A sum of squares for a multi-spin Ising model in a transverse field on the complete bipartite graph of 2 + 4 sites

Each site has a spin ½ with Pauli matrices X, Y, Z, and a string is a product of these. Enclose the lowest eigenvalue E₀ of
  (a) H = 2Z₁Z₂Z₃Z₄ + 2Z₁Z₂Z₃Z₅ + 2Z₁Z₂Z₃Z₆ + 2Z₁Z₂Z₄Z₅ + 2Z₁Z₂Z₄Z₆ + 2Z₁Z₂Z₅Z₆ − 3X₁ − 3X₂ − 3X₃ − 3X₄ − 3X₅ − 3X₆
  (b) H = 3Z₁Z₂Z₃Z₄ + 3Z₁Z₂Z₃Z₅ + 3Z₁Z₂Z₃Z₆ + 3Z₁Z₂Z₄Z₅ + 3Z₁Z₂Z₄Z₆ + 3Z₁Z₂Z₅Z₆ − X₁ − X₂ − X₃ − X₄ − X₅ − X₆
  (c) H = −Z₁Z₂Z₃Z₄ − Z₁Z₂Z₃Z₅ − Z₁Z₂Z₃Z₆ − Z₁Z₂Z₄Z₅ − Z₁Z₂Z₄Z₆ − Z₁Z₂Z₅Z₆ − X₁ − X₂ − X₃ − X₄ − X₅ − X₆

Bounds are rounded outwards (lower ones down, upper ones up). Unless stated otherwise, percentages come from the rounded numbers as printed.

(a) Giving each term its own lowest eigenvalue, E₀ ≥ −30. The aim is to write the energy as a constant plus squares A†A, whose means cannot be negative. H is unchanged by the site permutations (3 4 5 6), (1 2) and (3 4). Average the ground state over the group that these generate, and write ≃ between operators that then have equal means. Then H ≃ 12Z₁Z₂Z₃Z₄ − 6X₁ − 12X₃. In A†A, two strings with real coefficients leave a cross term only if they commute, and a relative factor i reverses that. Take
  A₁ = 9 + 2Z₁Z₂Z₄Z₆ + 2Z₁Z₂Z₅Z₆ − 8X₆ + Z₄Z₅ − Z₄Z₆ − Z₅Z₆ + 2iZ₁Z₂Z₃Y₆
    A₁†A₁ = 160 + 40Z₁Z₂Z₄Z₆ + 40Z₁Z₂Z₅Z₆ − 144X₆ + 28Z₄Z₅ − 20Z₄Z₆ − 20Z₅Z₆ − 8Z₁Z₂ − 8Z₁Z₂Z₄Z₅ + 8Z₃Z₄X₆ + 8Z₃Z₅X₆ − 16Z₄Z₅X₆ + 32Z₁Z₂Z₃Z₆ − 4Z₁Z₂Z₃Z₄X₆ − 4Z₁Z₂Z₃Z₅X₆ ≃ 160 + 104Z₁Z₂Z₃Z₄ − 144X₃ − 12Z₃Z₄ − 8Z₁Z₂ − 8Z₁Z₂Z₃Z₄X₅
  A₂ = 8Z₁Z₂Z₄Z₆ + Z₃Z₆ + Z₄Z₆ + Z₅Z₆ + iZ₁Z₂Y₃Z₅ + iZ₁Z₂Z₄Y₅ − 8iZ₁Y₂Z₄Z₆ + 3Z₃Z₄Z₅Z₆
    A₂†A₂ = 142 + 16Z₁Z₂Z₃Z₄ + 16Z₁Z₂ + 16Z₁Z₂Z₄Z₅ − 128X₂ + 48Z₁Z₂Z₃Z₅ + 8Z₃Z₄ + 8Z₃Z₅ + 2Z₁Z₂X₃Z₅Z₆ + 8Z₄Z₅ + 2Z₁Z₂Z₄X₅Z₆ + 6Z₁Z₂X₃Z₄Z₆ + 6Z₁Z₂Z₃X₅Z₆ ≃ 142 + 80Z₁Z₂Z₃Z₄ + 16Z₁Z₂ − 128X₁ + 24Z₃Z₄ + 16Z₁Z₂Z₃Z₄X₅
Let W = 2A₁†A₁ + A₂†A₂, and compare it with the energy term by term:
operator | coefficient in W | in 24H
Z₁Z₂Z₃Z₄ | 2·104 + 80 = 288 | 288
X₁ | −128 | −144
X₃ | 2·(−144) = −288 | −288
Z₃Z₄ | 2·(−12) + 24 = 0 | 0
Z₁Z₂ | 2·(−8) + 16 = 0 | 0
Z₁Z₂Z₃Z₄X₅ | 2·(−8) + 16 = 0 | 0
1 | 2·160 + 142 = 462 | 0
So 24H ≃ W − 462 − 16X₁. As ⟨W⟩ ≥ 0 and no string's mean exceeds 1 in size, E₀ ≥ (−462 − 16)/24 = −239/12 ≥ −19.9167.

For an upper bound, take the state with X₁ = X₂ = X₃ = X₄ = X₅ = X₆ = 1. Only products of the fixed strings have nonzero means, so ⟨Z₁Z₂Z₃Z₄⟩ = ⟨Z₁Z₂Z₃Z₅⟩ = ⟨Z₁Z₂Z₃Z₆⟩ = ⟨Z₁Z₂Z₄Z₅⟩ = ⟨Z₁Z₂Z₄Z₆⟩ = ⟨Z₁Z₂Z₅Z₆⟩ = 0. This gives ⟨H⟩ = −3 − 3 − 3 − 3 − 3 − 3 = −18.

Hence −19.9167 ≤ E₀ ≤ −18, a gap of 11% of the trial energy's depth below the spectrum's mean (at 0). Numerically (uncertified) E₀ ≈ −19.3005, so the upper bound has 68% of the slack. Of the unrounded lower bound's slack in the ground state, in shares rounded to add up, the squares in turn hold 31%, 54%, and the leftover terms 15%.

(b) Term by term, E₀ ≥ −24. Average as before. Then H ≃ 18Z₁Z₂Z₃Z₄ − 2X₁ − 4X₃. Take
  A₁ = 4 + 6Z₁Z₂Z₅Z₆ − 3X₅ − Z₃Z₅ − Z₄Z₅ + 2Z₃Z₆ + 2Z₄Z₆ + iZ₁Y₂Z₄Z₅ + 2iZ₁Z₂Z₃Y₅ + iZ₁Z₂Y₃Z₆ − iZ₁Y₂Z₄Z₆ − iZ₁Y₂Z₅Z₆ + Z₃Z₄Z₅Z₆
    A₁†A₁ = 80 + 48Z₁Z₂Z₅Z₆ − 24X₅ − 4Z₃Z₅ − 2Z₄Z₅ + 14Z₃Z₆ + 12Z₄Z₆ − 12Z₁Z₂Z₃Z₆ − 12Z₁Z₂Z₄Z₆ + 36Z₁Z₂Z₃Z₅ + 24Z₁Z₂Z₄Z₅ + 12X₂Z₄Z₆ + 12Z₃X₅Z₆ − 12X₂Z₄Z₅ − 12X₂ + 12Z₁Z₂Z₃Z₄ − 12Z₄X₅Z₆ − 6Z₁Y₂Z₄Y₅ + 6Z₁Y₂Y₅Z₆ + 10Z₃Z₄ − 10Z₅Z₆ − 4Z₁Z₂X₅ − 2Z₁Z₂X₃Z₅Z₆ − 4Z₁Z₂Z₃Z₄X₅ + 4Z₁Z₂X₃ + 4X₂Z₃Z₄X₅ − 4X₂Z₃X₅Z₆ + 4Z₁Z₂Z₄X₅Z₆ + 2Z₁Z₂X₃Z₄Z₅ ≃ 80 + 96Z₁Z₂Z₃Z₄ − 24X₃ + 20Z₃Z₄ − 12X₁
Let W = A₁†A₁:
operator | in W | in 6H
Z₁Z₂Z₃Z₄ | 96 | 108
X₁ | −12 | −12
X₃ | −24 | −24
Z₃Z₄ | 20 | 0
1 | 80 | 0
So 6H ≃ W − 80 + 12Z₁Z₂Z₃Z₄ − 20Z₃Z₄. Thus E₀ ≥ (−80 − 12 − 20)/6 = −56/3 ≥ −18.6667.

For an upper bound, take the uniform mixture with Z₁Z₂Z₃Z₄ = Z₁Z₂Z₃Z₅ = Z₁Z₂Z₄Z₅ = Z₁Z₂Z₄Z₆ = −1. Then ⟨Z₁Z₂Z₃Z₆⟩ = ⟨Z₁Z₂Z₅Z₆⟩ = −1, ⟨X₁⟩ = ⟨X₂⟩ = ⟨X₃⟩ = ⟨X₄⟩ = ⟨X₅⟩ = ⟨X₆⟩ = 0. This gives ⟨H⟩ = 3·(−1) + 3·(−1) + 3·(−1) + 3·(−1) + 3·(−1) + 3·(−1) = −18.

Hence −18.6667 ≤ E₀ ≤ −18, a gap of 3.7% of the trial energy's depth below the spectrum's mean (at 0). Numerically E₀ ≈ −18.3412, so the upper bound has 51% of the slack.

(c) Term by term, E₀ ≥ −12. Average as before. Then H ≃ −6Z₁Z₂Z₃Z₄ − 2X₁ − 4X₃. Take
  A₁ = 6 − 6X₄ − Z₃Z₄ − Z₄Z₅ − Z₄Z₆ − 2iZ₁Z₂Z₃Y₄ − iZ₁Z₂Y₄Z₅ − iZ₁Z₂Y₄Z₆
    A₁†A₁ = 81 − 72X₄ − 12Z₃Z₄ − 12Z₄Z₅ − 12Z₄Z₆ − 24Z₁Z₂Z₃Z₄ − 12Z₁Z₂Z₄Z₅ − 12Z₁Z₂Z₄Z₆ + 6Z₃Z₅ + 6Z₃Z₆ + 8Z₁Z₂X₄ + 6Z₁Z₂Z₃X₄Z₅ + 6Z₁Z₂Z₃X₄Z₆ + 4Z₅Z₆ + 4Z₁Z₂X₄Z₅Z₆ ≃ 81 − 72X₃ − 20Z₃Z₄ − 48Z₁Z₂Z₃Z₄ + 8Z₁Z₂X₃ + 16Z₁Z₂Z₃Z₄X₅
  A₂ = 9Z₁Z₂Z₃Z₄ − 2Z₃Z₆ − 4Z₄Z₆ − 3iY₁Z₂Z₃Z₄ − iZ₁Y₂Z₃Z₄ − 2iZ₁Z₂Y₃Z₄ + 2iY₁Z₂Z₃Z₅ − 2iZ₁Y₂Z₃Z₆ + 3iZ₁Z₂Z₃Y₆ − 2Z₃Z₄Z₅Z₆
    A₂†A₂ = 136 − 36Z₁Z₂Z₄Z₆ − 72Z₁Z₂Z₃Z₆ − 54X₁ − 18X₂ − 36X₃ + 36X₁Z₄Z₅ − 36X₂Z₄Z₆ − 36Z₁Z₂Z₅Z₆ + 16Z₃Z₄ + 8Z₁Z₂X₃Z₄Z₆ − 12Z₁Z₂X₆ − 4Z₄Z₅ − 24Z₁Z₂Z₃Z₄X₆ + 16Z₃Z₅ + 6X₁X₂ + 12X₁X₃ + 12X₁X₂Z₄Z₆ + 4X₂X₃ − 4X₁X₂Z₄Z₅ + 4Z₄Z₆ − 8X₁X₃Z₄Z₅ + 8X₂X₃Z₄Z₆ + 8Z₁Z₂X₃Z₅Z₆ − 8X₁X₂Z₅Z₆ − 12X₂X₆ − 12Z₁Z₂Z₄Z₅X₆ ≃ 136 − 144Z₁Z₂Z₃Z₄ − 72X₁ − 36X₃ + 32Z₃Z₄ − 20Z₁Z₂Z₃Z₄X₅ − 12Z₁Z₂X₃ + 6X₁X₂ + 4X₁X₃
Let W = 3A₁†A₁ + 2A₂†A₂:
operator | in W | in 72H
Z₁Z₂Z₃Z₄ | 3·(−48) + 2·(−144) = −432 | −432
X₁ | 2·(−72) = −144 | −144
X₃ | 3·(−72) + 2·(−36) = −288 | −288
Z₃Z₄ | 3·(−20) + 2·32 = 4 | 0
Z₁Z₂X₃ | 3·8 + 2·(−12) = 0 | 0
Z₁Z₂Z₃Z₄X₅ | 3·16 + 2·(−20) = 8 | 0
X₁X₂ | 2·6 = 12 | 0
X₁X₃ | 2·4 = 8 | 0
1 | 3·81 + 2·136 = 515 | 0
So 72H ≃ W − 515 − 4Z₃Z₄ − 8Z₁Z₂Z₃Z₄X₅ − 12X₁X₂ − 8X₁X₃. Thus E₀ ≥ (−515 − 4 − 8 − 12 − 8)/72 = −547/72 ≥ −7.5973.

For an upper bound, take these blocks side by side (unnormalized, with Z = 1 on ↑):
  |↑↑↑⟩ + 6|↑↑↓⟩ + |↑↓↑⟩ + |↑↓↓⟩ + |↓↑↑⟩ + |↓↑↓⟩ + |↓↓↑⟩ + 6|↓↓↓⟩ on sites 1, 2 and 4, with ⟨X₁⟩ = ⟨X₂⟩ = ⟨X₄⟩ = 14/39, ⟨Z₁Z₂⟩ = 35/39, ⟨Z₁Z₂Z₄⟩ = −35/39
  |↑↓↓⟩ + |↓↑↓⟩ + |↓↓↑⟩ + 6|↓↓↓⟩ on sites 3, 5 and 6, with ⟨X₃⟩ = ⟨X₅⟩ = ⟨X₆⟩ = 4/13, ⟨Z₃⟩ = ⟨Z₅⟩ = ⟨Z₆⟩ = −37/39, ⟨Z₃Z₅⟩ = ⟨Z₃Z₆⟩ = ⟨Z₅Z₆⟩ = 35/39
A term's mean is the product of its parts' means in the blocks. This gives ⟨H⟩ = −(−35/39)·(−37/39) − (35/39)·(35/39) − (35/39)·(35/39) − (−35/39)·(−37/39) − (−35/39)·(−37/39) − (35/39)·(35/39) − 14/39 − 14/39 − 4/13 − 14/39 − 4/13 − 4/13 = −1178/169 ≤ −6.9704.

Hence −7.5973 ≤ E₀ ≤ −6.9704, a gap of 9.0% of the trial energy's depth below the spectrum's mean (at 0). Numerically E₀ ≈ −7.3448, so the upper bound has 60% of the slack. The squares hold 14%, 25%, and the leftover terms 61%.